Counting the bound states of a Morse-like well

A particle on the line has H = −d²/dx² + V with V = 9e^(−4x) − (1/4)e^(−2x) − 4e^(−x) (ħ²/2m = 1). How many levels E₀ < E₁ < … lie below the continuum? Also enclose the highest of them.

Bounds are rounded outwards (lower ones down, upper ones up). Gaps and percentages come from the rounded numbers as printed.

Put y = e^(−x) > 0, so that y′ = −y and V = 9y⁴ − y²/4 − 4y. The continuum starts at 0, which is also the min–max value of any level that doesn't exist.

The Morse potential V₀ = 9y² − 9y has levels eₙ = −(1 − n)² for n < 1, and a continuum from 0. Since
  V − V₀ = 9y⁴ − 37y²/4 + 5y = 9y²(y − 1/2)² + 9y(y − 2/3)² + y²/2 + y ≥ 0
min–max gives E₁ ≥ 0. So there is at most one level.

Take ψ = (1 + 11y/2)φ with φ = √y·e^(−9y/2), so that ψ′/φ = 99y²/4 − 15y/4 − 1/2. Averaging over the normalized φ², ⟨yⁿ⁺¹⟩/⟨yⁿ⟩ = (n + 1)/9, so ⟨y⟩ = 1/9, ⟨y²⟩ = 2/81, ⟨y³⟩ = 2/243, ⟨y⁴⟩ = 8/2187, ⟨y⁵⟩ = 40/19683 and ⟨y⁶⟩ = 80/59049. Then
  norm = ⟨121y²/4 + 11y + 1⟩ = 121/162 + 11/9 + 1 = 481/162
  kinetic = ⟨9801y⁴/16 − 1485y³/8 − 171y²/16 + 15y/4 + 1/4⟩ = 121/54 − 55/36 − 19/72 + 5/12 + 1/4 = 241/216
  potential = ⟨1089y⁶/4 + 99y⁵ + 23y⁴/16 − 495y³/4 − 177y²/4 − 4y⟩ = 2420/6561 + 440/2187 + 23/4374 − 55/54 − 59/54 − 4/9 = −25985/13122
and E₀ ≤ (241/216 − 25985/13122)/(481/162) < −0.2911. That is below 0, so the count is exactly one.

For real W(x), integrating ‖ψ′ + Wψ‖² by parts gives H = A†A + U, with A = d/dx + W and U = V + W′ − W². As A†A ≥ 0, E₀ ≥ inf U, and a number lies under U if the difference can be written with no negative term. With W = ky² + by + a, U = (9 − k²)y⁴ − 2bky³ − (2ak + b² + 2k + 1/4)y² − (2ab + b + 4)y − a², and inf U is largest near a = 0.531, b = −1.67 and k = −2.08. For W = −31y²/15 − 5y/3 + 8/15,
  W′ = 62y²/15 + 5y/3 and W² = 961y⁴/225 + 62y³/9 + 43y²/75 − 16y/9 + 64/225
  U = 1064y⁴/225 − 62y³/9 + 331y²/100 − 5y/9 − 64/225
  U + 79/250 = (y − 3/5)²[(1064/225)(y − 25/189)² + 2257/459270] + 1118y³/30375 + 421y²/22500 ≥ 0
so E₀ ≥ −79/250 = −0.316.

So −0.3160 ≤ E₀ ≤ −0.2911, a gap of 8.4% of its binding energy. Numerically (uncertified) E₀ ≈ −0.29820. On the same scale the lower bound misses it by 6.0%, and the upper by 2.4%.